Li²⁺ in a spherical cavity with a screening cloud: hypervirial bounds

In atomic units, H = −½∇² − 3/r + 6 − 8r² acts in the 3D continuum region r < 0.5, with ψ = 0 at r = 0.5. The terms after the first two are the potential of a uniform cloud of charge −2 that fills the ball. Use moments of the density to locate E, the lowest level with ℓ = 1, and its force on the wall at r = R = 0.5, meaning −∂E/∂R at fixed potential. Levels are counted within that sector.

Bounds, including intermediate ones, are rounded outwards (lower ones down, upper ones up), and the e at which the search starts is rounded down. Gaps come from the printed numbers.

With r = ½x and e = ½E, u = r × (radial function) obeys −u″ + Qu = eu, where Q = 2/x² − 3/x + 3 − x². Let ∫u² dx = 1 and w = u′(1)². For g(0) = 0, the commutator with g∂ + ∂g gives ⟨Dg⟩ = g(1)w, where Dg = ½g‴ + 2(e − Q)g′ − Q′g. So
  g = x: w = 2e + 3⟨1/x⟩ − 6 + 4⟨x²⟩
  g = x²: w = 4e⟨x⟩ − 4⟨1/x⟩ + 9 − 12⟨x⟩ + 6⟨x³⟩
  g = x³: w = 6e⟨x²⟩ − 5 + 15⟨x⟩ − 18⟨x²⟩ + 8⟨x⁴⟩
  g = x⁴: w = 8e⟨x³⟩ + 21⟨x²⟩ − 24⟨x³⟩ + 10⟨x⁵⟩
  g = x⁵: w = 10e⟨x⁴⟩ + 14⟨x²⟩ + 27⟨x³⟩ − 30⟨x⁴⟩ + 12⟨x⁶⟩
  g = x⁶: w = 12e⟨x⁵⟩ + 40⟨x³⟩ + 33⟨x⁴⟩ − 36⟨x⁵⟩ + 14⟨x⁷⟩
  g = x⁷: w = 14e⟨x⁶⟩ + 81⟨x⁴⟩ + 39⟨x⁵⟩ − 42⟨x⁶⟩ + 16⟨x⁸⟩
  g = x⁸: w = 16e⟨x⁷⟩ + 140⟨x⁵⟩ + 45⟨x⁶⟩ − 48⟨x⁷⟩ + 18⟨x⁹⟩
If Dg > 0 inside and g(1) ≤ 0, the two sides have opposite signs, so no level has that e. Dg is linear in e, so checking two energies excludes all between. The windows below are placed knowing the levels, from local-energy bounds.

The terms 6 − 8r² are at least 4. Removing the wall at r = 0.5 lowers every level, to the Coulomb level n = 1 + 1 = 2, so E ≥ −3²/(2·2²) + 4 = 2.875. The search therefore starts at e = 1.

g = x − 3x² + 2x³ has g(1) = 0 and
  x·Dg = e(2x − 12x² + 12x³) + 15 − 43x + 66x² − 32x³ − 18x⁴ + 16x⁵.
At e = 1 that is 15 − 41x + 54x² − 20x³ − 18x⁴ + 16x⁵, whose coefficients of x^j(1 − x)^(5 − j) are 15, 34, 40, 46, 15, 6.
At e = 9 that is 15 − 25x − 42x² + 76x³ − 18x⁴ + 16x⁵, which stays above 0.2 on 0 < x < 1, coming closest near x = 0.59.
This excludes 1 ≤ e ≤ 9.

g = x + 11x³ − 44x⁴ + 48x⁵ − 16x⁶ has g(1) = 0 and
  x·Dg = e(2x + 66x³ − 352x⁴ + 480x⁵ − 192x⁶) + 3 − 61x + 165x² − 446x³ + 1712x⁴ − 1880x⁵ + 136x⁶ + 576x⁷ − 224x⁸.
At e = 9 that is 3 − 43x + 165x² + 148x³ − 1456x⁴ + 2440x⁵ − 1592x⁶ + 576x⁷ − 224x⁸, which stays above 0.18 on 0 < x < 1, coming closest near x = 0.14.
At e = 13 that is 3 − 35x + 165x² + 412x³ − 2864x⁴ + 4360x⁵ − 2360x⁶ + 576x⁷ − 224x⁸, which stays above 0.48 on 0 < x < 1, coming closest near x = 0.61.
This excludes 9 ≤ e ≤ 13.

g = x − 25x³ − 64x⁴ + 566x⁵ − 1069x⁶ + 814x⁷ − 223x⁸ has g(1) = 0 and
  x·Dg = e(2x − 150x³ − 512x⁴ + 5660x⁵ − 12828x⁶ + 11396x⁷ − 3568x⁸) + 3 + 119x − 375x² + 7034x³ − 25942x⁴ + 13477x⁵ + 38370x⁶ − 37431x⁷ − 4262x⁸ + 13024x⁹ − 4014x¹⁰.
At e = 27 that is 3 + 173x − 375x² + 2984x³ − 39766x⁴ + 166297x⁵ − 307986x⁶ + 270261x⁷ − 100598x⁸ + 13024x⁹ − 4014x¹⁰, which stays above 1.1 on 0 < x < 1, coming closest near x = 0.72.
At e = 34 that is 3 + 187x − 375x² + 1934x³ − 43350x⁴ + 205917x⁵ − 397782x⁶ + 350033x⁷ − 125574x⁸ + 13024x⁹ − 4014x¹⁰, which stays above 1.3 on 0 < x < 1, coming closest near x = 0.79.
This excludes 27 ≤ e ≤ 34.

Local-energy bounds show that the lowest level is the only one between e = 13 and 27, with the next Δ ≈ 38.0 higher. For each degree of g, linear programs extend chains of excluded windows inwards from those two values until the steps become small, each aimed part of the way to the known level and checked exactly. On what is left, any g with g(1) = 1 puts w between the extremes of Dg.
degree | new windows | e ≥ | e ≤ | gap/Δ | w ≥ | w ≤ | seconds
4 | 0 | 13 | 27 | 0.37 | 26 | 57 | 0.06
6 | 3 | 14 | 27 | 0.34 | 30 | 56 | 0.1
8 | 14 | 16.94 | 17.59 | 0.017 | 35.0 | 36.4 | 0.4
10 | 16 | 17.165 | 17.194 | 7.6e-4 | 35.507 | 35.563 | 0.5
12 | 19 | 17.18113 | 17.18166 | 1.4e-5 | 35.5376 | 35.5388 | 0.8
The best of these give 34.3622 ≤ E ≤ 34.3634, and the force w/(2R³) = w/0.25 lies between 142.1504 and 142.1552.

The eigenfunction has e ≈ 17.18, ⟨1/x⟩ ≈ 1.913, ⟨x⟩ ≈ 0.5777 and ⟨x²⟩ ≈ 0.3593 (uncertified), so the first relation reads w ≈ 34.36 + 5.74 − 6.00 + 1.44 ≈ 35.5.